Magnetization steps of spins 1/2 on a pentagonal prism

All 10 sites have spin s = 1/2. H = Σ J Sᵢ·Sⱼ over 15 bonds:
J = 2 on 1–2, 1–5, 2–3, 3–4, 4–5, 6–7, 6–10, 7–8, 8–9, 9–10
J = 1 on 1–6, 2–7, 3–8, 4–9, 5–10
Bound the lowest energy E(S) of each total spin. With M the total Sᶻ, which M are provably the ground state's in H − hM?

Bounds on E(S) are rounded outwards (lower ones down, upper ones up), and the largest ε is rounded up. Gaps, steps and percentages come from the printed numbers.

The polarized state has E(5) = 10×0.5 + 5×0.25 = 6.25. A magnon Σ uᵢS⁻ᵢ lowers this by ε if εuᵢ = Σⱼ J sⱼ(uᵢ − uⱼ). Here Σⱼ J sⱼ is 2.5 on every site, which leads to ε(ε − 1)(ε² − 5ε + 5)²(ε² − 7ε + 11)² = 0. The largest ε is the top root of ε² − 7ε + 11, just under 4.6181 (2-fold). Magnons are bosons whose hard cores and SᶻSᶻ repulsion (J > 0) only raise the energy, so E(5 − k) ≥ 6.25 − 4.6181k, and ε is the saturation field.

For S = 2, split H − 4M into solvable pieces, whose minima add up to a lower bound. S(A) sums the spins on the sites A, and a ⊗ b → c gives the sizes of two spins and of their sum. M′ is a piece's own M:
  1.5 S₁·S₂ − 1.5M′ is least at 1/2 ⊗ 1/2 → 0: 1.5×(−0.75) − 1.5×0 = −1.125; likewise S₁·S₅, S₂·S₃, S₃·S₄, S₄·S₅, S₆·S₇, S₆·S₁₀, S₇·S₈, S₈·S₉ and S₉·S₁₀
  0.5 S(1,7)·S(2,6) − 0.5M′ is least at 1 ⊗ 1 → 0: 0.5×(−2) − 0.5×0 = −1; likewise S(1,10)·S(5,6), S(2,8)·S(3,7), S(3,9)·S(4,8) and S(4,10)·S(5,9)
Bonds in several pieces get their full J: 1.5 + 0.5 = 2 on 1–2; 2×0.5 = 1 on 1–6 (and bonds equivalent by symmetry). The pieces' fields total 2×1.5 + 2×0.5 = 4 on every site. The sum is −10×1.125 − 5×1 = −16.25, so at M = S, E(S) ≥ −16.25 + 4S.

A moment bound minimizes ⟨H⟩ requiring only ⟨O†O⟩ ≥ 0 for spin polynomials O of a given degree (at degree 3, scalars and vectors on connected sites), and that S² acts as S(S+1) in the moments used. From degree 2 it also uses two facts about a sector's lowest state: ⟨[H, Sᵢ·Sⱼ×Sₖ]⟩ = 0, and ⟨[O, [H, O]]⟩ ≥ 0 for O = Σ c Sᵢ·Sⱼ. At S = 2 the sizes are 5 (<0.1 s), 51 (<0.1 s) and 182 (0.2 s) moments. Certified bounds on E(S), with the pieces retuned for each S:
S | multiplets | magnons ≥ | pieces ≥ | degree 1 ≥ | degree 2 ≥ | degree 3 ≥ | trial ≤
4 | 9 | 1.631 | 1.250 | −6.650 | 1.614 | 1.631 | 1.632
3 | 35 | −2.987 | −3.750 | −10.344 | −2.792 | −2.638 | −2.407
2 | 75 | −7.605 | −8.250 | −13.115 | −6.217 | −5.992 | −5.623
1 | 90 | −12.223 | −11.250 | −14.962 | −8.352 | −8.145 | −8.011
0 | 42 | −16.841 | −11.250 | −15.886 | −9.118 | −9.044 | −9.041

Relative to the spectrum's width, about 6.25 + 9.041 = 15.291, the worst gaps to the trial energies are 51% for magnons (at S = 0), 21% for pieces (at S = 1), 54% for degree 1 (at S = 4), 3.9% for degree 2 (at S = 2) and 2.4% for degree 3 (at S = 2).

M = S is lowest wherever its trial energy − hS is below the lower bound − hS′ of every other spin S′. That proves these steps below saturation:
  M = 0 between h = 0 and −8.145 + 9.041 = 0.896
  M = 1 between h = −8.011 + 9.044 = 1.033 and −5.992 + 8.011 = 2.019
  M = 2 between h = −5.623 + 8.145 = 2.522 and −2.638 + 5.623 = 2.985
  M = 3 between h = −2.407 + 5.992 = 3.585 and 1.631 + 2.407 = 4.038
  M = 4 between h = 1.632 + 2.638 = 4.27 and 6.25 − 1.632 = 4.618
The widest of these, at 1/5 of the full M, spans 21% of the saturation field.